A particle in a polyomino of 20 squares

· · A B C ·
· D E F G H
· I J K L M
· N O P · ·
Q R S T · ·

A to T are unit squares. Bound the lowest eigenvalue λ of the continuum −∇² in the lettered region, with ψ = 0 on its walls. Where is the coarse lower bound's slack?

Bounds are rounded outwards (lower ones down, upper ones up). Gaps come from the printed bounds.

Enlarging the region lowers λ, so the enclosing 6×5 box gives λ ≥ π²(1/36 + 1/25) ≥ 0.6689. Rounding it into a disc of the same area 20 also lowers it (Faber–Krahn), so λ ≥ 2.4048²π/20 ≥ 0.9084. Along a wall-to-wall chord of length ℓ, the kinetic energy is at least π²/ℓ² per unit probability. Summed over the axis-parallel chords through a point, 1/ℓ² is 1/25 + 1/25 = 2/25 in E, F, J and K; 1/25 + 1/16 = 41/400 in D, I, S and T; 1/16 + 1/16 = 1/8 in R; 1/25 + 1/9 = 34/225 in A, B, G, L, O and P; 1/16 + 1/9 = 25/144 in N; 1/9 + 1/9 = 2/9 in C; and no less in H, M and Q. So λ ≥ 2π²/25 ≥ 0.7895.

The inscribed 3×4 rectangle DEFIJKNOPRST gives λ ≤ 25π²/144 ≤ 1.714. A better trial state mixes the normalized ground states of three rectangles, each extended by zero: u₁ on DEFIJKNOPRST (3×4, level 1.714), u₂ on ABCEFGJKL (3×3, level 2.194) and u₃ on DEFGHIJKLM (5×2, level 2.863). Where they overlap, (∫uᵢuⱼ, ∫∇uᵢ·∇uⱼ) is (0.268, −0.0453) for u₁u₂; (0.439, 0.445) for u₁u₃; (0.733, 1.10) for u₂u₃. These are rounded to the safe side, and ψ = 10u₁ + 6u₂ + u₃ has ∫ψ² ≥ 186.736 and ∫|∇ψ|² ≤ 269.911, so λ ≤ 1.446.

Hersch's method gives each shared edge its own number p, and adds p∫ψ² over that edge to the energy on one side and −p∫ψ² on the other, which changes nothing in total. Each square then separates into intervals with these Robin coefficients at their ends (∞ at walls), and λ is at least the lowest square's level. The table gives each interval's two coefficients and its ground state, with rounded constants and coordinates measured within the square, and adds up the exact levels, each rounded down.

square | x ends: ground state | y ends: ground state | level ≥
A | (∞, −0.24): sin(1.40x) | (−1.24, ∞): sinh(0.869(1−y)) | 1.963 − 0.756 = 1.207
B | (0.24, 0.46): cos(0.807x − 0.29) | (−0.8, ∞): sin(0.759(1−y)) | 0.651 + 0.576 = 1.227
C | (−0.46, ∞): sin(1.21(1−x)) | (−1.08, ∞): sinh(0.494(1−y)) | 1.455 − 0.244 = 1.211
D | (∞, −1.18): sinh(0.748x) | (−0.32, ∞): sin(1.34(1−y)) | −0.560 + 1.783 = 1.223
E | (1.18, −0.13): cos(0.810x − 0.97) | (−0.22, 1.24): sin(0.743(1−y) + 0.54) | 0.656 + 0.552 = 1.208
F | (0.13, 0.5): cos(0.755x − 0.17) | (0.01, 0.8): cos(0.799y − 0.013) | 0.570 + 0.637 = 1.207
G | (−0.5, 1.62): sin(0.474(1−x) + 0.28) | (0.16, 1.08): cos(0.989y − 0.16) | 0.224 + 0.979 = 1.203
H | (−1.62, ∞): sinh(1.45(1−x)) | (0.47, ∞): sin(1.82(1−y)) | −2.107 + 3.323 = 1.216
I | (∞, −0.76): sin(0.828x) | (0.23, 0.32): cos(0.724y − 0.31) | 0.686 + 0.524 = 1.210
J | (0.76, 0.1): cos(0.848x − 0.73) | (0.29, 0.22): cos(0.699y − 0.39) | 0.719 + 0.488 = 1.207
K | (−0.1, 0.98): cos(0.774x + 0.13) | (0.79, −0.01): cos(0.779y − 0.79) | 0.598 + 0.607 = 1.205
L | (−0.98, 1.07): sinh(0.966(1−x) + 1.5) | (∞, −0.16): sin(1.46y) | −0.933 + 2.136 = 1.203
M | (−1.07, ∞): sinh(0.461(1−x)) | (∞, −0.47): sin(1.20y) | −0.213 + 1.431 = 1.218
N | (∞, −0.66): sin(0.976x) | (0.68, −0.23): cos(0.505y − 0.93) | 0.953 + 0.254 = 1.207
O | (0.66, 0.33): cos(0.945x − 0.61) | (0.96, −0.29): sin(0.565y + 0.53) | 0.893 + 0.318 = 1.211
P | (−0.33, ∞): sin(1.33(1−x)) | (0.97, −0.79): sinh(0.744y + 1.0) | 1.761 − 0.555 = 1.206
Q | (∞, −2.96): sinh(2.94x) | (∞, ∞): sin(πy) | −8.665 + 9.869 = 1.204
R | (2.96, −0.61): sin(0.550x + 0.18) | (∞, −0.68): sin(0.949y) | 0.302 + 0.900 = 1.202
S | (0.61, 0.59): cos(1.04x − 0.53) | (∞, −0.96): sin(0.345y) | 1.088 + 0.119 = 1.207
T | (−0.59, ∞): sin(1.06(1−x)) | (∞, −0.97): sin(0.299y) | 1.133 + 0.089 = 1.222

Hence λ ≥ 1.202, set by R. Subdividing tightens this. Each row below uses the optimal p on its grid for the lower bound, and Rayleigh–Ritz with piecewise biquadratic functions for the upper one. Graded parts grow as 1:3:5:… from both ends.

parts per side | numbers p | functions | lower | upper | gap/upper | time
1 | 29 | 59 | 1.208 | 1.297 | 6.9% | 7 ms
2 equal | 138 | 277 | 1.244 | 1.288 | 3.4% | 20 ms
4 equal | 596 | 1193 | 1.264 | 1.285 | 1.6% | 40 ms
8 equal | 2472 | 4945 | 1.2748 | 1.2834 | 0.67% | 0.2 s
8 graded | 2472 | 4945 | 1.2778 | 1.2827 | 0.38% | 0.2 s
16 graded | 10064 | 20129 | 1.2811 | 1.2826 | 0.12% | 1.3 s

The certificate's 1.202 closes 78% of the gap between Faber–Krahn's 0.9084 and the upper bound 1.2826.

With undivided squares, the best p makes all 20 levels equal, and their Lagrange multipliers act as probabilities. On the best trial state the 20 inequalities have a total slack of 1.2826 − 1.208 ≈ 0.075. The shares, uncertified, are:

square | multiplier | trial probability | slack
J | 17.4% | 18.4% | 2.0%
F | 14.8% | 14.8% | 1.9%
K | 14.7% | 14.2% | 41.6%
E | 11.0% | 11.3% | 21.6%
O | 10.2% | 10.6% | 0.7%
G | 6.1% | 5.3% | 8.2%
P | 4.4% | 4.4% | 6.5%
I | 4.1% | 4.3% | 0.2%
B | 3.2% | 3.0% | 0.3%
N | 2.9% | 3.0% | 0.3%
L | 3.4% | 3.0% | 5.4%
S | 1.7% | 1.8% | 0.1%
D | 1.6% | 1.6% | 3.1%
A | 1.4% | 1.4% | 3.1%
C | 1.1% | 1.0% | 1.2%
R | 0.6% | 0.6% | 2.1%
T | 0.5% | 0.6% | <0.1%
H | 0.5% | 0.4% | 1.3%
the other two together | 0.4% | 0.3% | 0.4%